LiH³⁺ along a magnetic field of 4.7e9 T

Nuclei of charges 3 and 1 are fixed on the z axis at −0.15 and 0.15, at distances r₁ and r₂ from the electron. In atomic units the nonrelativistic electron has H = ½(p + A)² − 10000 − 3/r₁ − 1/r₂, with A = 10000(−y, x, 0), so B = 20000, and the lowest Landau level is at 0. In the 3D continuum, enclose E, the lowest level with L_z = −3.

Bounds, including those on constants and percentages, are rounded outwards (lower ones down, upper ones up), as are the least and greatest depths. Gaps and percentages come from the printed numbers.

A share 0.005 of p²/2 holds the united charge's level n = 4 at −0.5/0.005, and lowers the Landau level by 40000(1 − √0.995) ≈ 100.1, so E ≥ −201.

The Landau level n costs 20000n. Let Vₙ(z) be the attraction's element between levels 0 and n. A unit charge at the origin has V₀ = 100·[(15 − 18ζ² + 12ζ⁴ − 8ζ⁶)g + 30ζ − 16ζ³ + 8ζ⁵]/48, with ζ = 100·|z| and g = √π exp(ζ²) erfc ζ. That peaks at (5/16)√(10000π) ≤ 55.4, where (Vₙ/V₀)² = 1/16, 9/640 and 5/1024 for n = 1, 2, 3, and falls as 1/|z| − 0.0002/|z|³. On n ≥ 1, a computed matrix norm gives 1/r ≤ 0.43n√B, so the attraction uses at most 4·0.43/√20000 ≤ 0.013 of those levels' cost. Completing the square on them puts E between the lowest levels of the 1D wells V₀ (of all the nuclei) and
  W = V₀ + Y/0.987,  Y = Σ Vₙχₙ over all n ≥ 1.
Freezing z gives χₙ = Vₙ/(20000n), and Schur's test allows the smoothed χₙ = (20000n + ½p_z²)⁻¹Vₙ. The table's Y is summed from unrounded Vₙ.
z | axial attraction | V₀ | V₁ | V₂ | frozen Y | smoothed Y
−0.15 | ∞ | 169 | 41.5 | 20 | 0.10 | 0.085
0 | 26.7 | 26.4 | 0.115 | 0.0012 | 6.6e-7 | 6.7e-7
0.15 | ∞ | 65.4 | 13.9 | 6.6 | 0.011 | 0.0095
0.155 | 210 | 62.7 | 12.1 | 5.3 | 0.0082 | 0.0074
0.16 | 110 | 57.1 | 8.86 | 3.2 | 0.0042 | 0.0042
0.17 | 59.4 | 45.5 | 4.13 | 0.96 | 8.8e-4 | 9.9e-4
0.19 | 33.8 | 31.2 | 1.07 | 0.11 | 5.7e-5 | 6.5e-5
0.25 | 17.5 | 17.3 | 0.0977 | 0.0021 | 4.8e-7 | 4.9e-7
0.55 | 6.79 | 6.78 | 0.00243 | 2.7e-6 | 2.9e-10 | 3.0e-10

The nodes of u″ = −q²u, q² = 2(depth + ε), count the levels below ε. Take ε = −65.6 with the frozen W's greatest depth in each step, and ε = −42.5 with V₀'s least. Start from u′/u = 8.77 and 9.22, for the depths 27.1 and 0 further left, and carry q and u′/u unrounded.
z | greatest | q | final u′/u | least | q | final u′/u
−0.27 to −0.22 | 44 | 6.57i | 7.63 | 27 | 5.57i | 7.40
−0.22 to −0.2 | 58.7 | 3.71i | 6.86 | 43.8 | 1.61 | 6.40
−0.2 to −0.182 | 83.3 | 5.95 | 5.53 | 58.5 | 5.66 | 5.22
−0.182 to −0.17 | 112 | 9.63 | 4.14 | 83 | 9.00 | 3.99
−0.17 to −0.161 | 142 | 12.4 | 2.66 | 111 | 11.7 | 2.66
−0.161 to −0.151 | 170 | 14.4 | 0.542 | 141 | 14.0 | 0.660
−0.151 to −0.14 | 170 | 14.4 | −1.76 | 145 | 14.3 | −1.60
−0.14 to −0.131 | 146 | 12.7 | −3.27 | 114 | 12.0 | −2.94
−0.131 to −0.12 | 116 | 10.0 | −4.55 | 87.4 | 9.48 | −4.06
−0.12 to −0.11 | 87.7 | 6.65 | −5.23 | 71.1 | 7.56 | −4.83
−0.11 to −0.08 | 71.4 | 3.41 | −6.62 | 45.4 | 2.41 | −5.85
−0.08 to −0.04 | 45.6 | 6.32i | −6.82 | 32 | 4.58i | −6.54
−0.04 to 0.1 | 32.2 | 8.17i | −0.477 | 24.6 | 5.98i | −9.67
Beyond 0.1 the depths 65.4 and 0 add a node if u′/u < −0.632 and −9.22. With 0 and 1 nodes, −65.6 ≤ E ≤ −42.5.

With fine steps, and χ₁ to χ_N smoothed and used in the trial f(z)(|0⟩ + Σχₙ|n⟩):
N | lower | upper | gap/binding | seconds
0 | −54.068 | −54.053 | 0.028% | 0.6
1 | −54.0671 | −54.0625 | 0.0085% | 0.6
3 | −54.0670 | −54.0633 | 0.0068% | 0.6
10 | −54.0670 | −54.0634 | 0.0067% | 0.6
Relative gaps use the electron's binding energy at the best upper bound, 54.0634, or about 1470 eV. The adiabatic approximation, which keeps V₀ alone, has its level between −54.0569 and −54.0536. So the fine steps account for a gap of at most 0.0062%, and that approximation misses between 0.012% and 0.025% of the binding. The binding energy is overstated 3.7 times by the shared kinetic energy.

The adiabatic state has ⟨V₀⟩ ≈ 71.7, ⟨z⟩ ≈ −0.14 and √⟨z²⟩ ≈ 0.171 (uncertified), and rms distance from the axis √(8/20000) ≈ 0.0200.

At spacing R the nuclei repel with 3/R:
R | E from | to | total from | to
0.075 | −67.738 | −67.733 | −27.738 | −27.733
0.15 | −60.393 | −60.388 | −40.393 | −40.388
0.225 | −56.186 | −56.181 | −42.853 | −42.847
0.3 | −54.067 | −54.063 | −44.067 | −44.063
0.45 | −52.384 | −52.379 | −45.718 | −45.712
0.6 | −51.732 | −51.727 | −46.732 | −46.727
1.2 | −50.857 | −50.852 | −48.357 | −48.352
These points don't bracket a minimum. A lone Li²⁺ with L_z = −3 has its lowest level between −50.018 and −50.014, below every total here.